Rearrangement and entropy for a lopsided well

(a) A particle on the line has H = −d²/dx² + v (ħ²/2m = 1), with v = |x|³ for x < 0 and v = 27x³ for x > 0. Enclose its lowest energy E₀.
(b) As in (a), with v = 64x³ in place of 27x³.

Bounds are rounded outwards (lower ones down, upper ones up), and Γ(4/3) is rounded up. Gaps and percentages come from the rounded numbers as printed.

(a) The set v < s³ has the length s + s/3 = 4s/3, as it has for V = 27|x|³/8. Symmetric decreasing rearrangement of ψ raises neither the kinetic nor the potential energy when v is replaced by V, so V's ground level is below E₀. V's ground state is even, so work on x > 0. For real W(x), integrating ‖ψ′ + Wψ‖² by parts gives −d²/dx² + V = A†A + U, with A = d/dx + W and U = V + W′ − W² (W(0) = 0 leaves no boundary term). As A†A ≥ 0, E₀ ≥ inf U, and a number lies under U if the difference can be written with no negative term. With W = ax, U = 27x³/8 − a²x² + a, and inf U is largest near a = 1.67. For W = 3x/2,
  W′ = 3/2 and W² = 9x²/4
  U = 27x³/8 − 9x²/4 + 3/2
  U − 73/54 = 27x³/8 − 9x²/4 + 4/27 = (x − 4/9)²(27x/8 + 3/4) ≥ 0
so E₀ ≥ 73/54 > 1.351.

The logarithmic Sobolev inequality and Gibbs's principle give βE₀ ≥ 1 + ln(√(πβ)/Z), where Z = ∫e^(−βv). Here Z = (4/3)Γ(4/3)/β^(1/3), with Γ(4/3) ≤ 0.893. At β = 1/2, the entropy bound is E₀ ≥ [1 + (5/6)ln(1/2) + ln((3/4)√π/0.893)]/(1/2) > 1.640.

Join exp(−x²/(2α²)) on the left to exp(−x²/(2δ²)) on the right. The joined Gaussian has the energy 1/(2αδ) + (α⁴ + 27δ⁴)/(√π·(α + δ)), and α = 1 and δ = 2/5 give E₀ ≤ 5/4 + 151/(125√π) < 1.932.

So 1.640 ≤ E₀ ≤ 1.932, a gap of 17% of the zero-point energy. Numerically (uncertified) E₀ ≈ 1.7417. On the same scale the lower bounds 1.351 and 1.640 miss it by 22% and 5.8%, and the upper by 11%.

(b) The set v < s³ has the length s + s/4 = 5s/4, as it has for V = 512|x|³/125. With W = ax, U = 512x³/125 − a²x² + a, and inf U is largest near a = 1.80. For W = 5x/3,
  W′ = 5/3 and W² = 25x²/9
  U = 512x³/125 − 25x²/9 + 5/3
  U − 22/15 = 512x³/125 − 25x²/9 + 1/5 = (x − 5/12)²(512x/125 + 16/325) + (343/585)(x − 4/7)² ≥ 0
so E₀ ≥ 22/15 > 1.46.

Here Z = (5/4)Γ(4/3)/β^(1/3), with Γ(4/3) ≤ 0.893. At β = 1/2, the entropy bound is E₀ ≥ [1 + (5/6)ln(1/2) + ln((4/5)√π/0.893)]/(1/2) > 1.76.

The joined Gaussian has the energy 1/(2αδ) + (α⁴ + 64δ⁴)/(√π·(α + δ)), and α = 1 and δ = 1/3 give E₀ ≤ 3/2 + 145/(108√π) < 2.26.

So 1.76 ≤ E₀ ≤ 2.26, a gap of 26% of the zero-point energy. Numerically (uncertified) E₀ ≈ 1.926. On the same scale the lower bounds 1.46 and 1.76 miss it by 24% and 8.6%, and the upper by 17%.